A Schur complement for hard-core bosons on a graph of six sites and eleven bonds

The bonds ⟨ij⟩ are 1–2, 1–3, 2–4, 2–5, 2–6, 3–4, 3–5, 3–6, 4–5, 4–6, 5–6. N bosons, at most one to a site, have H = Σ [V nᵢnⱼ − t(bᵢ†bⱼ + bⱼ†bᵢ)]. Enclose the lowest eigenvalue E₀ for
  (a) N = 3; t = 2 on 1–2, 1–3 and 1 elsewhere; V = −4 on 4–5, 4–6, 5–6 and 2 elsewhere
  (b) N = 3; t = 2; V = 1
  (c) N = 3; t = 3; V = 8

Bounds, including intermediate ones, are rounded outwards (lower ones down, upper ones up). Percentages come from the rounded numbers as printed.

(a) No off-diagonal element is positive, so by Perron–Frobenius some ground state is nonnegative and has every symmetry. Up to the site permutations (4 5 6), (2 3) and (4 5), the amplitudes (with their weights) are ψ₁ on 111000 (1), ψ₂ on 110100 (6), ψ₃ on 100110 (3), ψ₄ on 011100 (3), ψ₅ on 010110 (6), ψ₆ on 000111 (1). The weight w counts the configurations that share an amplitude. H is symmetric for the squared norm Σ wψ², and ⟨H⟩ = Σ wψ(Hψ)/Σ wψ². On the amplitudes, H acts as
  (Hψ)₁ = 4ψ₁ − 6ψ₂
  (Hψ)₂ = −ψ₁ + 2ψ₂ − 2ψ₃ − 2ψ₄
  (Hψ)₃ = −4ψ₂ − 6ψ₃ − 4ψ₅
  (Hψ)₄ = −4ψ₂ + 2ψ₄ − 4ψ₅
  (Hψ)₅ = −2ψ₃ − 2ψ₄ − 2ψ₅ − ψ₆
  (Hψ)₆ = −6ψ₅ − 12ψ₆

Single out ψ₆, which has the lowest diagonal entry. Call its index a, and write Hₐₖ for the coefficient of ψₖ in (Hψ)ₐ. The block Q of the other amplitudes has no positive off-diagonal element. So for any positive vector u, it exceeds the diagonal matrix of the ratios dₖ = (Qu)ₖ/uₖ by a sum of squares. Eliminating those amplitudes then proves H ≥ E, if E is below every dₖ and Σₖ HₐₖHₖₐ/(dₖ − E) ≤ Hₐₐ − E. With u = (1, 1, 2, 1, 2) the ratios are −2, −5, −12, −10, −5, and E = −12.78 passes:
  6/(−5 + 12.78) ≤ 0.7713 ≤ −12 + 12.78 = 0.78.

With u = (1, 1, 3, 2, 4) the ratios are −2, −9, −38/3, −8, −9/2, and E = −12.73 passes:
  6/(−9/2 + 12.73) ≤ 0.7291 ≤ −12 + 12.73 = 0.73.

For an upper bound, ψ = (0, 0, 2, 1, 3, 27) has Hψ = (0, −6, −24, −10, −39, −342) and ⟨H⟩ = (−144 − 30 − 702 − 9234)/(12 + 3 + 54 + 729) = −1685/133 ≤ −12.6691. Second-order perturbation theory, Hₐₐ − Σₖ HₐₖHₖₐ/(Hₖₖ − Hₐₐ), gives −12 − 3/5 = −12.6, provably too high.

Hence −12.73 ≤ E₀ ≤ −12.6691, a gap of 9.1% of the trial energy's depth below the best unsymmetrized configuration (at −12). Numerically (uncertified) E₀ ≈ −12.6890, so the lower bound has 67% of the slack.

(b) Now
  (Hψ)₁ = 2ψ₁ − 12ψ₂
  (Hψ)₂ = −2ψ₁ − 2ψ₂ − 4ψ₃ − 2ψ₄
  (Hψ)₃ = −8ψ₂ − 3ψ₃ − 4ψ₅
  (Hψ)₄ = −4ψ₂ − 2ψ₄ − 8ψ₅
  (Hψ)₅ = −2ψ₃ − 4ψ₄ − ψ₅ − 2ψ₆
  (Hψ)₆ = −12ψ₅ + 3ψ₆

Single out ψ₃. With u = (26, 29, 33, 24, 20) the ratios are −148/13, −176/29, −34/3, −49/6, −57/5, and E = −11.43 passes:
  32/(−176/29 + 11.43) + 8/(−49/6 + 11.43) ≤ 8.4205 ≤ −3 + 11.43 = 8.43.

For an upper bound, ψ = (5, 6, 8, 7, 5, 4) has Hψ = (−62, −68, −92, −78, −57, −48) and ⟨H⟩ = (−310 − 2448 − 2208 − 1638 − 1710 − 192)/(25 + 216 + 192 + 147 + 150 + 16) = −4253/373 ≤ −11.4021. Second-order perturbation theory gives −3 − 32 − 4 = −39, provably too low.

Hence −11.43 ≤ E₀ ≤ −11.4021, a gap of 0.22% of the trial energy's depth below the best unsymmetrized configuration (at 1). Numerically E₀ ≈ −11.4070, so the lower bound has 82% of the slack.

(c) Now
  (Hψ)₁ = 16ψ₁ − 18ψ₂
  (Hψ)₂ = −3ψ₁ + 10ψ₂ − 6ψ₃ − 3ψ₄
  (Hψ)₃ = −12ψ₂ + 2ψ₃ − 6ψ₅
  (Hψ)₄ = −6ψ₂ + 10ψ₄ − 12ψ₅
  (Hψ)₅ = −3ψ₃ − 6ψ₄ + 18ψ₅ − 3ψ₆
  (Hψ)₆ = −18ψ₅ + 24ψ₆

Single out ψ₃. With u = (5, 6, 5, 3, 2) the ratios are −28/5, 5, −22/5, 6, −3, and E = −6.03 passes:
  72/(5 + 6.03) + 18/(6 + 6.03) ≤ 8.0240 ≤ 2 + 6.03 = 8.03.

For an upper bound, ψ = (6, 7, 13, 5, 3, 2) has Hψ = (−30, −41, −76, −28, −21, −6) and ⟨H⟩ = (−180 − 1722 − 2964 − 420 − 378 − 12)/(36 + 294 + 507 + 75 + 54 + 4) = −2838/485 ≤ −5.8515. Second-order perturbation theory gives 2 − 9 − 9/8 = −8.125, provably too low.

Hence −6.03 ≤ E₀ ≤ −5.8515, a gap of 1.3% of the trial energy's depth below the best unsymmetrized configuration (at 8). Numerically E₀ ≈ −5.8564, so the lower bound has 97% of the slack.